Quantum Max Cut on a graph with 7 vertices and 11 edges

On 7 qubits, hᵢⱼ = (1 − SWAPᵢⱼ)/2 projects on a singlet. Bound the top eigenvalue λ of Σ hᵢⱼ over the 11 edges 1–2, 2–3, 2–5, 2–6, 2–7, 3–4, 4–5, 4–6, 4–7, 5–6, 6–7.

Bounds are rounded outwards (lower ones down, upper ones up). Percentages come from the printed bounds, and the share of λ that the matching achieves is rounded down.

Any state's score bounds λ from below. A maximum cut, {1,3,5,6,7} | {2,4}, misses 5–6, 6–7, and scores 9/2 as a product state. Singlets on the matching 2–7, 3–4, 5–6 leave 1/4 on the other edges, and score 3 + 8/4 = 5.

From above, a star of d edges has Σh ≤ (d+1)/2, so the positive parts of 2⟨h⟩ − 1 form a fractional matching. Its dual, yᵢ + yⱼ ≥ 1 with y = 1 on {2,4,6} (0 elsewhere), gives λ ≤ (11 + 3)/2 = 7.

Squares of Hermitian operators are nonnegative, and expand by h² = h and {hᵢⱼ, hᵢₖ} = (hᵢⱼ + hᵢₖ − hⱼₖ)/2. Images are under (5 7).
  (4 − 2(h₁₂ + h₂₃) − (h₂₅ + h₂₇))² = 16 − 8(h₁₂ + h₂₃) − 4.5(h₂₅ + h₂₇) − 2h₁₃ − (h₁₅ + h₁₇ + h₃₅ + h₃₇) − 0.5h₅₇, weight 40
  (2 − (h₃₄ + h₄₅ + h₄₇))² = 4 − 2(h₃₄ + h₄₅ + h₄₇) − 0.5(h₃₅ + h₃₇ + h₅₇), weight 15
  (7 − 4h₃₄ − 3(h₄₅ + h₄₇) − 2h₄₆)² = 49 − 24h₃₄ − 19.5(h₄₅ + h₄₇) − 14h₄₆ − 6(h₃₅ + h₃₇) − 4h₃₆ − 3(h₅₆ + h₆₇) − 4.5h₅₇, weight 12
  (5 − 2(h₂₆ + h₄₆) − 3(h₅₆ + h₆₇))² = 25 − 8(h₂₆ + h₄₆) − 10.5(h₅₆ + h₆₇) − 2h₂₄ − 3(h₂₅ + h₂₇ + h₄₅ + h₄₇) − 4.5h₅₇, weight 19
  (3 − 2(h₂₅ + h₂₆ + h₅₆))² = 9 − 6(h₂₅ + h₂₆ + h₅₆), weight 14, 2 images
The weighted sum is ≥ 0, with constant 40×16 + 15×4 + 12×49 + 19×25 + 2×14×9 = 2015. Dropping non-edges, each coefficient of −h should reach 320:
  1–2: 40×8 = 320
  2–3: 40×8 = 320
  2–5, 2–7: 40×4.5 + 19×3 + 14×6 = 321
  2–6: 19×8 + 2×14×6 = 320
  3–4: 15×2 + 12×24 = 318, short by 2
  4–5, 4–7: 15×2 + 12×19.5 + 19×3 = 321
  4–6: 12×14 + 19×8 = 320
  5–6, 6–7: 12×3 + 19×10.5 + 14×6 = 319.5, short by 0.5 each
Since h ≤ 1, λ ≤ (2015 + 3)/320 < 6.3063.

Diagonalization certifies 5.95160 ≤ λ ≤ 5.95161. Measured from the lower end, the stars are 18% off and these squares 6.0%. At level k of a hierarchy, a semidefinite program finds the best sum of squares of degree-k polynomials in Paulis or swaps:
  Pauli level 1 (16 moments): λ ≤ 8.3751, 41% off
  swap level 1 (81 moments): λ ≤ 5.95161, <0.001% off
  Pauli level 2 (81 moments): λ ≤ 5.95161, <0.001% off
  swap level 2 (141 moments, 1 s): λ ≤ 5.95161, <0.001% off

Total spin 7/2 scores 0. For each lower total spin S, the top eigenvalue, and its bound from swap level 1 with ⟨hS²⟩ = S(S+1)⟨h⟩ imposed:
  S = 5/2, irrep [6,1], dimension 7 − 1 = 6: x/2 ≈ 3.267, where x³ − 12x² + 40x − 28 = 0; bound 3.268
  S = 3/2, irrep [5,2], dimension 21 − 7 = 14: x/2 ≈ 5.483, where x³ − 22x² + 150x − 318 = 0; bound 5.483
  S = 1/2, irrep [4,3], dimension 35 − 21 = 14: x/2 ≈ 5.952, where x³ − 29x² + 275x − 851 = 0; bound 5.952
Only S = 1/2 has a bound reaching λ.

By the printed squares alone, the matching achieves 5/6.3063 ≥ 79.2% of λ.